The saturation field of the two-orbital Kanamori model on the triangular lattice

Spin-½ electrons move on an infinite two-dimensional lattice. Each site i also has a second orbital, labelled i′. The bond vectors, in the lattice basis, are (1,0), (0,1), (1,1). Each site has six bonds.

  H = Σ_bonds [−t T_ij − t′ T_i′j′] + Σ_sites [U d_i + U₂ d_i′ + ε′ n_i′ + U′ n_i n_i′ − J_H(2 S_i·S_i′ + (1/2) n_i n_i′ − P_ii′)],

with T_ij = Σ_σ (c†_iσ c_jσ + h.c.), n_i = n_i↑ + n_i↓, d_i = n_i↑ n_i↓, S_i the spin at i and P_ij = c†_i↑ c†_i↓ c_j↓ c_j↑ + h.c. Here t = 1, t′ = 0.5, U = 8, U₂ = 8, ε′ = 2, U′ = 4 and J_H = 2. There are n = 2 electrons per site. A field adds −ω times the total Sᶻ. What is the least ω = ω_c at which the state with all spins up is a ground state?

Bounds are rounded outwards (lower ones down, upper ones up), and Lanczos's values of Δ up; a tiny safety margin can shift even round values. Percentages come from the printed bounds.

A lower bound on ω_c. The polarized state cannot hop, and is an eigenstate of H with energy 4 per site. If one flipped spin changes H by Δ, a dilute gas of them wins for ω < −Δ. Apply 3 S⁻_i + 2 S⁻_i′, summed over the cells R with phase exp(ik·R) at k = (0, π). Lanczos's recursion from this state has the diagonal elements 2/13, 14706/1417, ≈10.186, ≈9.3800, ≈9.4618 and squared couplings 2180/169, ≈17.911, ≈16.746, ≈20.078. Numbers marked ≈ are rounded from exact fractions, which the later steps use. Two vectors give Δ ≤ −0.9816, and further ones −1.1437, −1.1734 and −1.1812.
A larger basis has every configuration, up to translation, that H reaches in a few steps from a flip within one site. With 148 of them, the lowest Δ is about 0.000 at k = (0, 0), −0.543 at (0, π/2), −1.180 at (0, π), −0.260 at (π/3, −π/3), −0.850 at (2π/3, −2π/3), −1.424 at (2π/3, 2π/3) and −1.221 at (π, π/2). At k = (2π/3, 2π/3) the proved bounds are:
steps | configurations | ω_c is at least
1 | 28 | 1.2067
2 | 76 | 1.3943
3 | 148 | 1.4244
4 | 244 | 1.4294
6 | 508 | 1.4304
Going on to 868 configurations adds nothing at this precision.
The flip can also fall apart. A hole at k = (2π/3, 2π/3) changes H by at most −5.4999, and a distant down electron at k = (0, 0) by at most 6.0000, which together prove nothing.

An upper bound. Spread the terms of one cell of H − ωSᶻ − μ Σ (n_i + n_i′) over equivalent places in a cluster operator h. The whole is then a positive sum of symmetric copies of h, so if all spins up is lowest in each, it is an exact ground state. The table has the least ω for which this was proved, with each type of term's total shared equally and with the shares optimized. Sites are named by position, so 10 is the site at (1,0).
row | sites | bonds | equal weights | optimized | excess over 1.4304 | seconds
(a) | 00 01 | 1 | 7.033 | 7.033 | 392% | <0.1
(b) | 00 01 11 | 3 | 3.555 | 3.555 | 149% | 0.4
(c) | 00 01 10 11 | 5 | 3.579 | 3.004 | 110% | 11

Row (a), with sites numbered from 1 as listed, has bonds 12. At ω = 7.04 and μ = 9.511, take
  h = −3 T_12 − 1.5 T_1′2′ + 2(P_11′ + P_22′)/2 − 4(S_1·S_1′ + S_2·S_2′)/2 + 8(d_1 + d_2)/2 + 8(d_1′ + d_2′)/2 + 3(n_1 n_1′ + n_2 n_2′)/2 − 7.511(n_1′ + n_2′)/2 − 9.511(n_1 + n_2)/2 − 7.04(Sᶻ_1 + Sᶻ_2)/2 − 7.04(Sᶻ_1′ + Sᶻ_2′)/2.
All spins up has −22.062. With Sᶻ lower by ½, 1, 3/2, … the lowest levels exceed that by about 0.005, 0.004, 2.05, 1.85, 5.57, 7.04, 10.56, 14.08. So ω_c ≤ 7.04. The table's 7.033 has a separate certificate, not shown, with less rounded coefficients.

Row (b) has bonds 12 13 23. At ω = 3.56 and μ = 7.768, take
  h = −3(T_12 + T_13 + T_23)/3 − 1.5(T_1′2′ + T_1′3′ + T_2′3′)/3 + 2(P_11′ + P_22′ + P_33′)/3 − 4(S_1·S_1′ + S_2·S_2′ + S_3·S_3′)/3 + 8(d_1 + d_2 + d_3)/3 + 8(d_1′ + d_2′ + d_3′)/3 + 3(n_1 n_1′ + n_2 n_2′ + n_3 n_3′)/3 − 5.768(n_1′ + n_2′ + n_3′)/3 − 7.768(n_1 + n_2 + n_3)/3 − 3.56(Sᶻ_1 + Sᶻ_2 + Sᶻ_3)/3 − 3.56(Sᶻ_1′ + Sᶻ_2′ + Sᶻ_3′)/3.
All spins up has −15.096. The levels exceed that by about 0.004, 0.002, 0.87, 0.61, 1.45, 1.70, 2.64, 2.99, 4.43, 4.75, 5.94, 7.12. So ω_c ≤ 3.56. The table's 3.555 has a separate certificate.

Row (c) has bonds 12 13 14 24 34. At ω = 3.01 and μ = 7.076, take
  h = −2.006(T_12 + T_13 + T_24 + T_34)/4 − 0.994 T_14 − 1.015(T_1′2′ + T_1′3′ + T_2′4′ + T_3′4′)/4 − 0.485 T_1′4′ + 1.937(P_11′ + P_44′)/2 + 0.063(P_22′ + P_33′)/2 − 4.063(S_1·S_1′ + S_4·S_4′)/2 + 0.063(S_2·S_2′ + S_3·S_3′)/2 + 6.182(d_1 + d_4)/2 + 1.818(d_2 + d_3)/2 + 6.298(d_1′ + d_4′)/2 + 1.702(d_2′ + d_3′)/2 + 3.083(n_1 n_1′ + n_4 n_4′)/2 − 0.083(n_2 n_2′ + n_3 n_3′)/2 − 5.048(n_1′ + n_4′)/2 − 0.028(n_2′ + n_3′)/2 − 5.948(n_1 + n_4)/2 − 1.128(n_2 + n_3)/2 − 1.648(Sᶻ_1 + Sᶻ_4)/2 − 1.362(Sᶻ_2 + Sᶻ_3)/2 − 2.777(Sᶻ_1′ + Sᶻ_4′)/2 − 0.233(Sᶻ_2′ + Sᶻ_3′)/2.
All spins up has −13.162. The levels exceed that by about 0.0008, 0.001, 0.003, 0.004, 0.03, 0.03, 0.44, 0.58, 1.10, 1.40, 2.20, 2.48, 3.84, 4.14, 5.30, 6.02. So ω_c ≤ 3.01. The table's 3.004 has a separate certificate.

Row (c) is best, and equal weights reach only 3.555. Result: 1.4304 ≤ ω_c ≤ 3.004. So no larger complex can lie more than 1.5736 per flip below the best of the trial states. The upper bound comes from the separate certificate for row (c).